Two-sided bounds on the four lowest ¹S levels of Ca¹⁸⁺

Two electrons move in continuous space around a fixed nucleus of charge 20. In atomic units,
H = p₁²/2 + p₂²/2 − 20/r₁ − 20/r₂ + 1/r₁₂.
The ¹S sector has L = 0, even parity and symmetry in the positions of 1 and 2. Its continuum starts at E∞ = −200, the 1s energy of Ca¹⁹⁺. Enclose its lowest levels E₁ ≤ E₂ ≤ E₃ ≤ E₄, relative to the binding energies Bₖ = E∞ − Eₖ.

Bounds and the final ranges are rounded outwards (lower ends down, upper ends up). Gaps, shortfalls and percentages in the text come from the printed numbers, unless stated otherwise.

Dropping the repulsion. Removing the positive term 1/r₁₂ lowers every level and leaves the hydrogenic energies −200/n₁² − 200/n₂², of which those with both particles above 1s lie in the continuum. So E₁ ≥ −400.00 (1s²), E₂ ≥ −250.00 (1s2s), E₃ ≥ −222.23 (1s3s), E₄ ≥ −212.50 (1s4s) and E₅ ≥ −208.00 (1s5s). These products are symmetrized. The radial functions begin 1s ∝ exp(−20r), 2s ∝ (1 − 10r) exp(−10r), 3s ∝ (1 − (40/3)r + 29.6r²) exp(−(20/3)r) and 4s ∝ (1 − 15r + 50r² − 41.7r³) exp(−5r).

Bazley's projection. Part of the repulsion can be put back: summed over the lowest j of these states, Cauchy–Schwarz gives 1/r₁₂ ≥ Σ |m⟩(D⁻¹)ₘₙ⟨n| with Dₘₙ = ⟨m|r₁₂|n⟩. For 1s², 1s2s, 1s3s and 1s4s,
D ≈ [0.109, −0.0319, −0.0134, −0.00802; −0.0319, 0.309, −0.0909, −0.0384; −0.0134, −0.0909, 0.680, −0.189; −0.00802, −0.0384, −0.189, 1.20],
D⁻¹ ≈ [9.56, 1.12, 0.383, 0.160; 1.12, 3.54, 0.553, 0.208; 0.383, 0.553, 1.63, 0.277; 0.160, 0.208, 0.277, 0.885],
whose diagonal keeps 76%, 76%, 77% and 74% of their mean repulsions 12.5, 4.64, 2.11 and 1.20. Adding such a matrix, unrounded, to the j energies and diagonalizing gives the bounds below, for some of the j tried. States left out keep their energies, and are named in brackets where they set a bound.
j | up to | E₁ ≥ | E₂ ≥ | E₃ ≥ | E₄ ≥ | E₅ ≥
1 | 1s² | −390.86 | −250.00 (1s2s) | −222.23 (1s3s) | −212.50 (1s4s) | −208.00 (1s5s)
2 | 1s2s | −390.59 | −246.66 | −222.23 (1s3s) | −212.50 (1s4s) | −208.00 (1s5s)
4 | 1s4s | −390.49 | −246.46 | −220.59 | −211.61 | −208.00 (1s5s)
5 | 1s5s | −390.47 | −246.44 | −220.57 | −211.56 | −207.43
6 | 1s6s | −390.47 | −246.43 | −220.55 | −211.55 | −207.39
16 | 1s16s | −390.45 | −246.41 | −220.53 | −211.52 | −207.36

Temple and Lehmann. Take the bound on E₅ as ρ = −207.36. No level lies between E₄ and ρ, so (H − E₄)(H + 207.36) ≥ 0. Any ψ with ⟨H⟩ < −207.36 and variance σ² then gives E₄ ≥ ⟨H⟩ − σ²/(−207.36 − ⟨H⟩). Temple's bound uses the fourth Rayleigh–Ritz function, and Lehmann's the function that maximizes the right-hand side, among
ψ = P(Ω) exp(−20r₁ − 4.8r₂) + P(Ω − 2) exp(−23r₁ − 23r₂) + (1 ↔ 2),
where each P(n) is any polynomial of degree n in r₁, r₂, r₁₂ (absent for n < 0). For φ = exp(−20r₁ − 4.8r₂), with θᵢ the angle at particle i,
Hφ/φ ≈ −211.52 − 15.2/r₂ + 1/r₁₂,
[H, r₁₂]φ/φ ≈ −2/r₁₂ + 20 cos θ₁ + 4.8 cos θ₂,
so a factor 1 + 0.5r₁₂ cancels φ's pole at r₁₂ = 0. The table gives the Ritz upper bound, that function's variance, the two lower bounds, and the gap from Lehmann to Ritz.
Ω | terms | Ritz | σ² | Temple | Lehmann | gap/B₄ | seconds
1 | 4 | −12 | 131000 | – | – | – | 0.02
2 | 11 | −169 | 42200 | – | – | – | 0.04
3 | 23 | −211.327 | 0.574 | −211.48 | −211.382 | 0.0049 | 0.07
4 | 42 | −211.3287 | 0.0584 | −211.344 | −211.3358 | 6.3e-4 | 0.2
5 | 69 | −211.32874 | 0.0110 | −211.3316 | −211.3302 | 1.3e-4 | 0.4
7 | 154 | −211.328745 | 0.00102 | −211.32901 | −211.32887 | 1.1e-5 | 2
9 | 290 | −211.328745 | 2.31e-4 | −211.328804 | −211.328772 | 2.4e-6 | 7
Up to Ω = 2 the Ritz value exceeds −207.36, so no lower bound is given. At Ω = 3, by the unrounded values, Lehmann gives up about 5.5e-4 in ⟨H⟩ to cut σ² from 0.574 to 0.216. Interval arithmetic certifies −211.328772 ≤ E₄ ≤ −211.328745, and the upper bound gives the scale B₄ ≈ 11.33.

A certificate of 11 terms:
ψ = (1 − 14.66r₂ − 0.09033r₁₂ + 46.37r₂² + 0.08964r₁₂² − 34r₂³ − 3.259r₂⁴) exp(−20r₁ − 4.8r₂) + (0.08635 + 0.6253r₁₂ + 2.722r₂r₁₂ − 1.552r₁₂²) exp(−23r₁ − 23r₂) + (1 ↔ 2)
has ⟨H⟩ ≈ −211.3270 and σ² ≈ 0.192. Subtracting 0.192/3.967 gives E₄ ≥ −211.376, which is 0.0042 B₄ short of the upper bound. Refitting without each term in turn, with unrounded coefficients, multiplies the shortfall by 36, 33, 1.7, 21, 1.4, 7.0, 1.3, 3.5, 6.4, 1.1, 1.4.

Lehmann's bound on E₄ at Ω = 5, with other proved values of ρ, each rounded down, and its shortfall from the upper bound −211.328745:
level that ρ bounds, and how | ρ | E₄ ≥ | shortfall/B₄
E₅, no repulsion | −208 | −211.3305 | 1.5e-4
E₅, as above | −207.36 | −211.3302 | 1.3e-4
Lehmann's method can also skip a level. Bazley gives E₆ ≥ −205.11, and if (H − E)(H + 205.11) is negative on a two-dimensional space, then two levels lie in between, so E₄ > E. At Ω = 5 that gives E₄ ≥ −211.3297, and cuts the shortfall from 1.3e-4 to 8.4e-5 B₄.
Taking E∞ for ρ, as if no level lay between, would return −207.2, which exceeds the upper bound and is false.

Level 3. The lower bound on E₄, rounded down, now serves as ρ = −211.33, with
ψ = P(Ω) exp(−20r₁ − 8.2r₂) + P(Ω − 2) exp(−30r₁ − 30r₂) + (1 ↔ 2). Its first term has Hφ/φ ≈ −233.62 − 11.8/r₂ + 1/r₁₂.
Ω | terms | Ritz | σ² | Temple | Lehmann | gap/B₃ | seconds
1 | 4 | −35 | 74900 | – | – | – | 0.02
2 | 11 | −217.199 | 1096 | −404 | −246 | 1.4 | 0.04
3 | 23 | −220.003 | 84.2 | −229.8 | −220.43 | 0.021 | 0.08
4 | 42 | −220.159 | 6.62 | −220.91 | −220.179 | 9.9e-4 | 0.2
5 | 69 | −220.16609 | 0.232 | −220.193 | −220.16708 | 4.9e-5 | 0.5
7 | 154 | −220.166294 | 7.16e-4 | −220.166376 | −220.166324 | 1.5e-6 | 2
9 | 290 | −220.1662943 | 9.38e-5 | −220.166305 | −220.1662990 | 2.3e-7 | 8
Up to Ω = 1 the Ritz value exceeds −211.33, so no lower bound is given. At Ω = 3, by the unrounded values, Lehmann gives up about 0.16 in ⟨H⟩ to cut σ² from 84.2 to 4.95. So −220.1662990 ≤ E₃ ≤ −220.1662943, and the upper bound gives the scale B₃ ≈ 20.17.

A certificate of 10 terms:
ψ = (1 − 11.6r₂ + 13.2r₂² − 0.847r₂r₁₂ + 1.97r₂²r₁₂ + 80.5r₂⁴) exp(−20r₁ − 8.2r₂) + (−0.456r₂ + 0.464r₁₂ + 14.2r₂r₁₂ − 3.19r₁₂²) exp(−30r₁ − 30r₂) + (1 ↔ 2)
has ⟨H⟩ ≈ −220.1217 and σ² ≈ 0.812. Subtracting 0.812/8.7917 gives E₃ ≥ −220.215, which is 0.0024 B₃ short of the upper bound. Refitted without each term in turn, the shortfall grows by factors of 230, 190, 39, 2.1, 1.6, 530, 1.3, 3.1, 2.7, 1.7.

Uncertified moments of three trial functions for E₃, where a cusp is the mean logarithmic slope of ψ at contact:
function | Ritz, Ω = 3 | Lehmann, Ω = 3 | Ritz, Ω = 9
⟨r₁⟩ = ⟨r₂⟩ | 0.3702 | 0.3530 | 0.3908
⟨r₁₂⟩ | 0.6699 | 0.6361 | 0.7110
⟨1/r₁₂⟩ | 2.115 | 2.327 | 2.007
cusp in r₁ (Kato's value: −20) | −20.05 | −20.01 | −20.00
cusp in r₁₂ (Kato's value: 0.5) | 0.230 | 0.391 | 0.496

Level 2. The lower bound on E₃, rounded down, now serves as ρ = −220.2, with
ψ = P(Ω) exp(−20r₁ − 12r₂) + P(Ω − 2) exp(−39r₁ − 39r₂) + (1 ↔ 2). Its first term has Hφ/φ ≈ −272 − 8/r₂ + 1/r₁₂.
Ω | terms | Ritz | σ² | Temple | Lehmann | gap/B₂ | seconds
1 | 4 | −241 | 808 | −280 | −272 | 0.68 | 0.02
2 | 11 | −245.36 | 86.4 | −248.8 | −245.73 | 0.0081 | 0.03
3 | 23 | −245.474 | 4.15 | −245.64 | −245.497 | 5.1e-4 | 0.07
4 | 42 | −245.47749 | 0.163 | −245.4840 | −245.4806 | 6.8e-5 | 0.2
5 | 69 | −245.47755 | 0.0221 | −245.47843 | −245.47798 | 9.5e-6 | 0.5
7 | 154 | −245.4775578 | 5.65e-4 | −245.477581 | −245.477569 | 2.5e-7 | 2
At Ω = 2, by the unrounded values, Lehmann gives up about 0.15 in ⟨H⟩ to cut σ² from 86.4 to 12.8. So −245.477569 ≤ E₂ ≤ −245.4775578, and the upper bound gives the scale B₂ ≈ 45.48.

A certificate of 9 terms:
ψ = (1 − 7.55r₂ + 0.376r₁₂ − 20.9r₂² − 3.65r₂r₁₂ + 1.04r₁₂³ − 88.9r₂⁴) exp(−20r₁ − 12r₂) + (0.0178 + 13.6r₂²) exp(−39r₁ − 39r₂) + (1 ↔ 2)
has ⟨H⟩ ≈ −245.4494 and σ² ≈ 2.88. Subtracting 2.88/25.2494 gives E₂ ≥ −245.564, which is 0.0019 B₂ short of the upper bound. Refitted without each term in turn, the shortfall grows by factors of 140, 67, 5.1, 14, 2.8, 1.2, 4.3, 1.2, 1.3.

What mattered for E₂. With the space at Ω = 5 restricted in one way at a time, the unrounded bounds lie this far from the unrounded Ritz value at Ω = 7, in units of B₂:
restriction | terms | Ritz above | Lehmann below
full space | 69 | 1.0e-7 | 9.2e-6
without exp(−39r₁ − 39r₂) | 56 | 7.2e-7 | 7.5e-5
no r₁₂ in P | 27 | 1.6e-4 | 0.0082
even powers of r₁₂ in P | 42 | 2.6e-5 | 0.0059
P linear in r₁₂ | 46 | 5.2e-6 | 5.7e-4
P quadratic in r₁₂ | 58 | 3.9e-7 | 5.0e-5
exact cusps for each exponential | 44 | 2.8e-7 | 1.5e-5

Level 1. The lower bound on E₂, rounded down, now serves as ρ = −246, with
ψ = P(Ω) exp(−20r₁ − 25r₂) + P(Ω − 2) exp(−55r₁ − 55r₂) + (1 ↔ 2). Its first term has Hφ/φ ≈ −512.5 + 5/r₂ + 1/r₁₂.
Ω | terms | Ritz | σ² | Temple | Lehmann | gap/B₁ | seconds
0 | 1 | −379 | 8720 | −445 | −445 | 0.35 | 0.01
1 | 4 | −387.48 | 314 | −389.7 | −388.08 | 0.0032 | 0.01
2 | 11 | −387.6557 | 6.65 | −387.703 | −387.667 | 6.0e-5 | 0.03
3 | 23 | −387.65717 | 0.476 | −387.6606 | −387.6589 | 9.2e-6 | 0.07
5 | 69 | −387.657232 | 0.0132 | −387.657326 | −387.657283 | 2.7e-7 | 0.5
At Ω = 2, by the unrounded values, Lehmann gives up about 0.0074 in ⟨H⟩ to cut σ² from 6.65 to 2.62. So −387.657283 ≤ E₁ ≤ −387.657232, and the upper bound gives the scale B₁ ≈ 187.7.

A certificate of 8 terms:
ψ = (1 + 1.9r₂ + 3.2r₁ + 0.4r₁₂ + 14r₁r₂ + 4r₂r₁₂ − 1.7r₁₂² + 39r₁r₂²) exp(−20r₁ − 25r₂) + (1 ↔ 2)
has ⟨H⟩ ≈ −387.65645 and σ² ≈ 1.213. Subtracting 1.213/141.65645 gives E₁ ≥ −387.6651, which is 4.2e-5 B₁ short of the upper bound. Refitted without each term in turn, the shortfall grows by factors of 9300, 7.4, 37, 18, 8.1, 4.5, 7.6, 3.9.

Where the slack in E₁ is. By quadrature, each range of the larger distance holds these shares of the Ritz function's probability and variance:
max(r₁, r₂) | probability at Ω = 3 | σ² at Ω = 2 | σ² at Ω = 3
below 0.03 | 1.3% | 57.8% | 26.6%
0.03 to 0.05 | 8.5% | 12.7% | 37.6%
0.05 to 0.1 | 46.4% | 18.0% | 24.9%
0.1 to 0.3 | 43.7% | 10.8% | 10.0%
above 0.3 | 0.1% | 0.7% | 0.9%

Larger spaces. Extra terms can go into a higher degree, or into tighter exponentials. With each ρ unchanged:
level | added to ψ | Ω | terms | Ritz | Lehmann | gap/Bₖ | seconds
E₁ | none | 11 | 489 | −387.657233833 | −387.657233863 | 1.6e-10 | 30
E₁ | P(Ω − 3) exp(−160r₁ − 160r₂) | 10 | 451 | −387.6572338331 | −387.6572338343 | 6.4e-12 | 20
E₁ | P(Ω − 3) exp(−160r₁ − 160r₂) + P(Ω − 4) exp(−500r₁ − 500r₂) | 12 | 836 | −387.657233833157 | −387.657233833172 | 8.0e-14 | 90
E₂ | none | 11 | 489 | −245.47755786 | −245.47755818 | 7.0e-9 | 20
E₂ | P(Ω − 3) exp(−120r₁ − 120r₂) | 10 | 451 | −245.477557863 | −245.477557875 | 2.6e-10 | 10
E₂ | P(Ω − 3) exp(−120r₁ − 120r₂) + P(Ω − 4) exp(−350r₁ − 350r₂) | 12 | 836 | −245.47755786373 | −245.47755786389 | 3.5e-12 | 60
E₃ | none | 11 | 489 | −220.1662943 | −220.1662957 | 6.9e-8 | 10
E₃ | P(Ω − 3) exp(−90r₁ − 90r₂) | 10 | 451 | −220.166294354 | −220.166294380 | 1.3e-9 | 10
E₃ | P(Ω − 3) exp(−90r₁ − 90r₂) + P(Ω − 4) exp(−270r₁ − 270r₂) | 12 | 836 | −220.16629435458 | −220.16629435488 | 1.5e-11 | 60
E₄ | none | 11 | 489 | −211.3287456 | −211.3287535 | 7.0e-7 | 30
E₄ | P(Ω − 3) exp(−69r₁ − 69r₂) | 10 | 451 | −211.328745604 | −211.328745689 | 7.5e-9 | 30
E₄ | P(Ω − 3) exp(−69r₁ − 69r₂) + P(Ω − 4) exp(−210r₁ − 210r₂) | 12 | 836 | −211.32874560445 | −211.32874560529 | 7.4e-11 | 100
Each level's first gap divided by its second is 25 for E₁, 27 for E₂, 53 for E₃ and 93 for E₄. The best bounds are −387.657233833172 ≤ E₁ ≤ −387.657233833157, −245.47755786389 ≤ E₂ ≤ −245.47755786373, −220.16629435488 ≤ E₃ ≤ −220.16629435458 and −211.32874560529 ≤ E₄ ≤ −211.32874560445.

Bazley's slack. At j = 16, with an eigenvector of about 1.00 1s² − 0.0081 1s2s − 0.0025 1s3s − 0.0012 1s4s + …, the bound E₁ ≥ −390.45 falls short of the best upper bound by 0.015 B₁. By the unrounded bounds, adding the single state 2s² recovers 0.13% of the shortfall, 2p² 0.44%, 2s3s 0.028%, 2p3p 0.14%, 3s² 0.0022% and 3p² 0.015%. These gains needn't add, and these states together recover 1.2%.

What follows. Far out, the outer electron feels −19/r, so B = 180.5/ν² defines an effective quantum number ν. One unit of energy is about 27.211 eV, and the approximate values come from the lower ends. The last 3 columns show how far each lower bound falls short of the best upper one, divided by that level's scale.
k | Bₖ | ≈ Bₖ in eV | ν | no repulsion | Bazley | Lehmann
1 | 187.657233833157 to 187.657233833172 | 5110 | 0.980 to 0.981 | 0.066 | 0.015 | 8.0e-14
2 | 45.47755786373 to 45.47755786389 | 1240 | 1.9922 to 1.9923 | 0.099 | 0.021 | 3.5e-12
3 | 20.16629435458 to 20.16629435488 | 549 | 2.9917 to 2.9918 | 0.10 | 0.018 | 1.5e-11
4 | 11.32874560445 to 11.32874560529 | 308 | 3.9916 to 3.9917 | 0.10 | 0.017 | 7.4e-11